A two-dimensional donor with Rashba and Dresselhaus couplings, in a Zeeman field

In effective atomic units, H = ½p² + 2.5σ_xp_y − ½σ_yp_x − 0.1σ_z − 1/r, with Pauli matrices σ. The Rashba and Dresselhaus constants are 1.5 and 1, with x along [110]. Enclose E, the lowest level with J_z = L_z + σ_z/2 ≡ 1/2 mod 2, in the 2D continuum.

Bounds, including intermediate ones, are rounded outwards (lower ones down, upper ones up). Gaps and percentages come from the printed numbers.

Without the attraction, H₀ has the lowest band ½p² − √((2.5p_y)² + (½p_x)² + 0.1²). At its minimum the spin makes an angle with the field whose cosine is 0.016, and the energy is E₀ = −2.5²/2 − 0.1²/12.5 = −3.1258.

Absorbing the coupling into a matrix gauge field costs at most (0.25 + 6.25)/2, so the diamagnetic inequality gives E ≥ −2 − 3.25 − 0.1 = −5.35. Giving 0.22p² to the attraction puts its lowest level in this sector, n = 1/2, at −2/0.44. Then the band of H₀ − 0.22p² starts at −2.5²/1.12 − 0.56·0.1²/12.5 ≥ −5.581. Together, E ≥ −10.127. From above, the trial function e^(−λr) with n, m, spin = 1/2, 0, ↑ has ⟨H⟩ = 0.5λ² − 2λ − 0.1, and λ = 2 gives E ≤ −2.1.

To prove E ≥ ε, show that H − ε has no negative eigenvalue. For a share t of the kinetic energy, write H − ε = [t(p² + λ²)/2 − 1/r] + W. The bracket is diagonal in the Sturmians, which are Coulomb functions with the common exponent λ and ⟨1/r⟩ = 1. Its entries are tλn − 1, with n = radial nodes + |m| + ½, so only the first few are negative. If W ≥ 0, then W ≥ WP(PWP)⁻¹PW for any projector P (Aronszajn), and with P on a few Sturmians that leaves a finite matrix. For one function φ, with w = ⟨s, Wφ⟩ on each Sturmian s, the determinant changes sign, so that one negative eigenvalue is lifted, if ⟨φ, Wφ⟩ + Σw²/(tλn − 1) < 0. Sturmians left out of a table have w = 0.

Take t = 0.33, λ = 3.5 and ε = −6.7. Then the band of H₀ − 0.165p² starts at −2.5²/1.34 − 0.67·0.1²/12.5 ≥ −4.66472. That is at least ε + tλ²/2 = −4.67875, so W ≥ 0. For the single Sturmian φ with n, m, spin = 1/2, 0, ↑,
  Wφ = [1.1725/r + 0.575 + 2.5σ_xp_y − ½σ_yp_x − 0.1σ_z]φ.
The table has each operator's element between s and φ at λ = 1. By scaling, w is their sum with the weights 0.575/3.5 ≈ 0.16429, 2.5, −0.5 and −0.1/3.5 ≈ −0.028571, plus 1.1725 for s = φ.
s (n, m, spin) | overlap | σ_xp_y | σ_yp_x | σ_z | w | tλn − 1 | w²/(tλn − 1)
1/2, 0, ↑ | 1/2 | 0 | 0 | 1/2 | 1.240 | −0.4225 | −3.639
3/2, 0, ↑ | −1/2 | 0 | 0 | −1/2 | −0.06786 | 0.7325 | 0.0063
3/2, 1, ↓ | 0 | √2/4 | −√2/4 | 0 | 1.061 | 0.7325 | 1.537
3/2, −1, ↓ | 0 | −√2/4 | −√2/4 | 0 | −0.7071 | 0.7325 | 0.6826
The last column and ⟨φ, Wφ⟩ = 1.240 add up to −0.17 < 0. That lifts the bracket's only negative entry, so E ≥ −6.7.

A mixture φ = Σ c·s does better, at t = 0.21, λ = 4 and ε = −5.86. Then the band of H₀ − 0.105p² starts at −2.5²/1.58 − 0.79·0.1²/12.5 ≥ −3.95633. That covers ε + tλ²/2 = −4.18. With ⟨X⟩ for ⟨s, Xφ⟩ at λ = 4,
  w = ⟨s, Wφ⟩ = 3.16·n·c − 2.14⟨1⟩ + 2.5⟨σ_xp_y⟩ − 0.5⟨σ_yp_x⟩ − 0.1⟨σ_z⟩.
s (n, m, spin) | c | ⟨1⟩ | ⟨σ_xp_y⟩ | ⟨σ_yp_x⟩ | ⟨σ_z⟩ | w | tλn − 1 | w²/(tλn − 1)
1/2, 0, ↑ | 15 | 2.0000 | −1.7678 | 0.35355 | 2.0000 | 14.624 | −0.58 | −368.73
3/2, 0, ↑ | −1 | −2.2500 | 0 | 0 | −2.2500 | 0.30000 | 0.26 | 0.346
3/2, 1, ↓ | −3 | −1.1250 | 5.3033 | −5.3033 | 1.1250 | 3.9849 | 0.26 | 61.075
3/2, −1, ↓ | 2 | 0.75000 | −5.3033 | −5.3033 | −0.75000 | −2.6566 | 0.26 | 27.144
5/2, 0, ↑ | 0 | 0.250000 | 1.76777 | −0.353553 | 0.250000 | 4.0362 | 1.1 | 14.810
5/2, 1, ↓ | 0 | 0.64952 | −0.61237 | 0.61237 | −0.64952 | −3.1621 | 1.1 | 9.0899
5/2, −1, ↓ | 0 | −0.43301 | 0.61237 | 0.61237 | 0.43301 | 2.1081 | 1.1 | 4.0401
5/2, 2, ↑ | 0 | 0 | −2.5981 | −2.5981 | 0 | −5.1962 | 1.1 | 24.546
5/2, −2, ↑ | 0 | 0 | −1.73205 | 1.73205 | 0 | −5.1962 | 1.1 | 24.546
Here Σ cw = 201.8 and the last column sums to −203.1. Their total is negative, so E ≥ −5.86.

Now P takes all Sturmians with n ≤ N. The upper bound is Rayleigh–Ritz's in the same shells, with its own λ, and both are checked in interval arithmetic.
N | functions | λ | t | lower | upper | gap/binding | seconds, given λ
1/2 | 1 | 3.5 | 0.33 | −6.7 | −2.1 | 2.2 | 0.009
3/2 | 4 | 3.5 | 0.25 | −5.70 | −4.39 | 0.64 | 0.009
5/2 | 9 | 3.5 | 0.22 | −5.36 | −4.96 | 0.19 | 0.01
9/2 | 25 | 3 | 0.24 | −5.198 | −5.168 | 0.015 | 0.01
13/2 | 49 | 3 | 0.239 | −5.18593 | −5.1839 | 9.9e-4 | 0.02
19/2 | 100 | 3 | 0.239 | −5.185161 | −5.185128 | 1.6e-5 | 0.03
27/2 | 196 | 3 | 0.23 | −5.18514859 | −5.18514845 | 6.8e-8 | 0.04
The binding energy obeys 2.05934845 ≤ E₀ − E ≤ 2.05934859, and relative gaps use its lower end. The earlier lower bounds fall short of the best upper one by 8.0% (diamagnetic inequality), 240% (shared kinetic energy), 74% (one-function projection) and 33% (mixture).

Perturbation theory from −2 adds −0.1 at first order, and −3.25 (|m| = 1) at second order. Its total, −5.350, is below the best lower bound by 8.0% of the binding energy.

Keeping only the lowest angular momenta, at N = 19/2 and the same λ, with t searched afresh:
max abs(m) | its weight in ψ at N = 27/2 (uncertified) | lower | upper
0 | 0.5323 | −6.7 | −2.1
1 | 0.3418 | −5.62 | −4.57
2 | 0.0939 | −5.32 | −5.04
3 | 0.0241 | −5.218 | −5.151
4 | 0.0060 | −5.1926 | −5.1766

The best Ritz function's moments (uncertified), with the first trial's in brackets, are ⟨1/r⟩ ≈ 4.10 (4.00), ⟨r⟩ ≈ 0.487 (0.500), ⟨σ_xp_y⟩ ≈ −2.46 (0), ⟨σ_yp_x⟩ ≈ 0.142 (0) and ⟨σ_z⟩ ≈ 0.265 (1.00).

Other levels, bounded the same way:
sector | level | lower | upper | level − E ≥ | ≤
J_z ≡ −1/2 mod 2 | 1 | −5.1358 | −5.1357 | 0.0493 | 0.0495

The sector's lowest level of H + gσ_z is concave in g, and its slope is the mean ⟨σ_z⟩. So the chords between lower bounds at ±g and E ≤ −5.18514845 enclose that mean.
g | lower at g | lower at −g | mean ≥ | ≤
0.03 | −5.17727409 | −5.19318744 | 0.2624 | 0.2680
0.003 | −5.18435374 | −5.18594509 | 0.26490 | 0.26555
0.0003 | −5.18506903 | −5.18522817 | 0.2647 | 0.2658